Free energy of the spin-½ transverse-field Ising antiferromagnet on the diamond lattice at T = 3/2

The infinite diamond lattice has sites A and B in each cell (x,y,z). The bonds are A–B, A–B(−1,0,0), A–B(0,−1,0), A–B(0,0,−1) and their translates, where a bare letter means cell 0. Each site has Pauli matrices X, Y, Z, and H is the sum of XᵢXⱼ over bonds and −Zᵢ over sites. Bound f = −T ln tr e^(−H/T) per site.

Bounds are rounded outwards (lower ones down, upper ones up). Gaps and their scale Δ come from the printed numbers, and Δ is rounded up.

Cover the lattice with copies of a tile of N sites. The product of their Gibbs states gives Nf ≤ −T ln tr e^(−H_tile/T) + ⟨cut bonds⟩ (Gibbs–Bogoliubov). For a lower bound, put bonds related by H's symmetries in one class, and divide each coupling in the tile by the share of its class that the tiles keep. H is then the mean of that tiling's symmetric images, and as f is concave in H, Nf is at least the scaled tile's free energy.

The tile 1 = A, 2 = B has these levels.
even number of ↓: on ↑↑, ↓↓, [−2, 1; 1, 2] gives −√5, √5
odd number of ↓: on ↑↓, ↓↑, [0, 1; 1, 0] gives −1, 1
The trace is e^(1.490712) + e^(2/3) + e^(−2/3) + e^(−1.4907) ≈ 7.1266, and the cut bonds average zero, so f ≤ −1.4728. Scaling 1–2 by 4 makes the trace e^(2.9814) + e^(8/3) + e^(−8/3) + e^(−2.98) ≈ 34.228, so f ≥ −2.6498.

The tile 1 = B(0,0,−1), 2 = A, 3 = B, 4 = A(0,0,1), repeated by (1,0,0), (0,1,0) and (0,0,2), has these levels.
even number of ↓: −4.759, −2.064, −1, −0.305, 0.305, 1, 2.064, 4.759
odd number of ↓: −4.064, −2.759, −1.695, −1, 1, 1.695, 2.759, 4.064
With them unrounded, the trace is e^(3.17) + e^(2.71) + e^(1.84) + e^(1.38) + e^(1.13) + … ≈ 60.04, so f ≤ −1.5356. Scaling 1–2, 2–3, 3–4 by 8/3 makes the trace e^(5.742) + e^(5.682) + e^(2.85) + e^(2.79) + e^(1.84) + … ≈ 658.2, so f ≥ −2.4336.

The tile 1 = B(0,−1,0), 2 = A, 3 = B, 4 = A(0,−1,1), 5 = B(0,−1,1), 6 = A(0,0,1), repeated by (1,0,0), (0,3,0) and (0,1,1), has these levels.
even number of ↓: −7.727, −4√2, −3.864 (×4), −2√2 (×4), −2.071, −1.035 (×4), 0 (×2), 1.035 (×4), 2.071, 2√2 (×4), 3.864 (×4), 4√2, 7.727
odd number of ↓: −4 − 2√3, −2 − 2√3 (×2), −4 (×2), −2√3 (×2), −2 (×4), 2 − 2√3 (×2), −4 + 2√3, 0 (×4), 4 − 2√3, −2 + 2√3 (×2), 2 (×4), 2√3 (×2), 4 (×2), 2 + 2√3 (×2), 4 + 2√3
With them unrounded, the trace is e^(5.15) + e^(4.98) + e^(3.77) + 2e^(3.64) + 2e^(8/3) + … ≈ 611.3, so f ≤ −1.6038. Scaling 1–2, 2–3, 1–4, 4–5, 3–6, 5–6 by 2 makes the trace e^(8.513) + e^(8.504) + e^(5.21) + 2e^(4.86) + e^(3.88) + … ≈ 10898, so f ≥ −2.3241.

These are the bounds from the most compact tiles found, with times that leave out that search.
N | bonds kept | f ≥ | f ≤ | time
2 | 1 of 4 | −2.6498 | −1.4728 | 0.01 s
4 | 3 of 8 | −2.4336 | −1.5356 | <0.01 s
6 | 6 of 12 | −2.3241 | −1.6038 | 0.01 s
10 | 11 of 20 | −2.2671 | −1.6310 | 0.5 s

Now order the sites by z, then y, then x, then letter. Give each a shield, a few earlier sites, and let h be its bonds to earlier sites plus its field. By strong subadditivity, f is at least the mean over sites of ⟨h⟩ − T[S(site and shield) − S(shield)]. Each term alone is at least −T ln λmax(R), where R is e^(−h/T) traced over the site.
A has the earlier neighbours B(−1,0,0), B(0,−1,0), B(0,0,−1), and R has eigenvalues 2.957 (×6), 8.355 (×2). Its shield then grows by B(1,−1,0), B(0,1,−1).
B has the earlier neighbour A, and R = 2.957. Its shield then grows by B(1,−1,0), B(0,1,−1), B(1,0,−1), B(−1,0,0).
So −(3/4) ln(8.355 × 2.957) gives f ≥ −2.41. The Markov entropy decomposition instead minimizes that mean over density matrices that agree wherever their images under H's symmetries overlap, with shields grown to k sites. Its gap to the best tiling's f ≤ −1.6310 is given relative to Δ = 1.11, the most that the best lower bound lets f lie below −T ln 2.
k | unknown averages | f ≥ | gap/Δ | time
1 | 24 | −2.2416 | 55% | 0.2 s
2 | 34 | −2.1826 | 50% | 0.2 s
3 | 72 | −2.1805 | 50% | 0.3 s
4 | 386 | −2.1453 | 46% | 2 s
5 | 1545 | −2.1427 | 46% | 23 s

These are some uncertified averages in the density matrices that attain those bounds, with a dash where none of them holds the sites.
average | k = 1 | k = 2 | k = 5
⟨XX⟩ on A, B | −0.804 | −0.835 | −0.883
⟨Z⟩ on A | 0.281 | 0.271 | 0.262
⟨XX⟩ on B(−1,0,0), B(0,−1,0) | 0.921 | 0.834 | 0.865
⟨XX⟩ on A, B(1,−1,0) | – | −0.929 | −0.886

With translations as the only lattice symmetry, k = 3 gives −2.2058. For comparison, the high-temperature series −T ln 2 − (3/2)T⁻¹ + (11/12)T⁻³ is no bound. It is set beside the bounds on f here.
T | k = 3 ≥ | tiles ≤ | series
6 | −4.448 | −4.331 | −4.405
3 | −2.695 | −2.411 | −2.545
3/2 | −2.181 | −1.631 | −1.768
3/4 | −2.128 | −1.413 | −0.347
3/8 | −2.127 | −1.371 | 13.123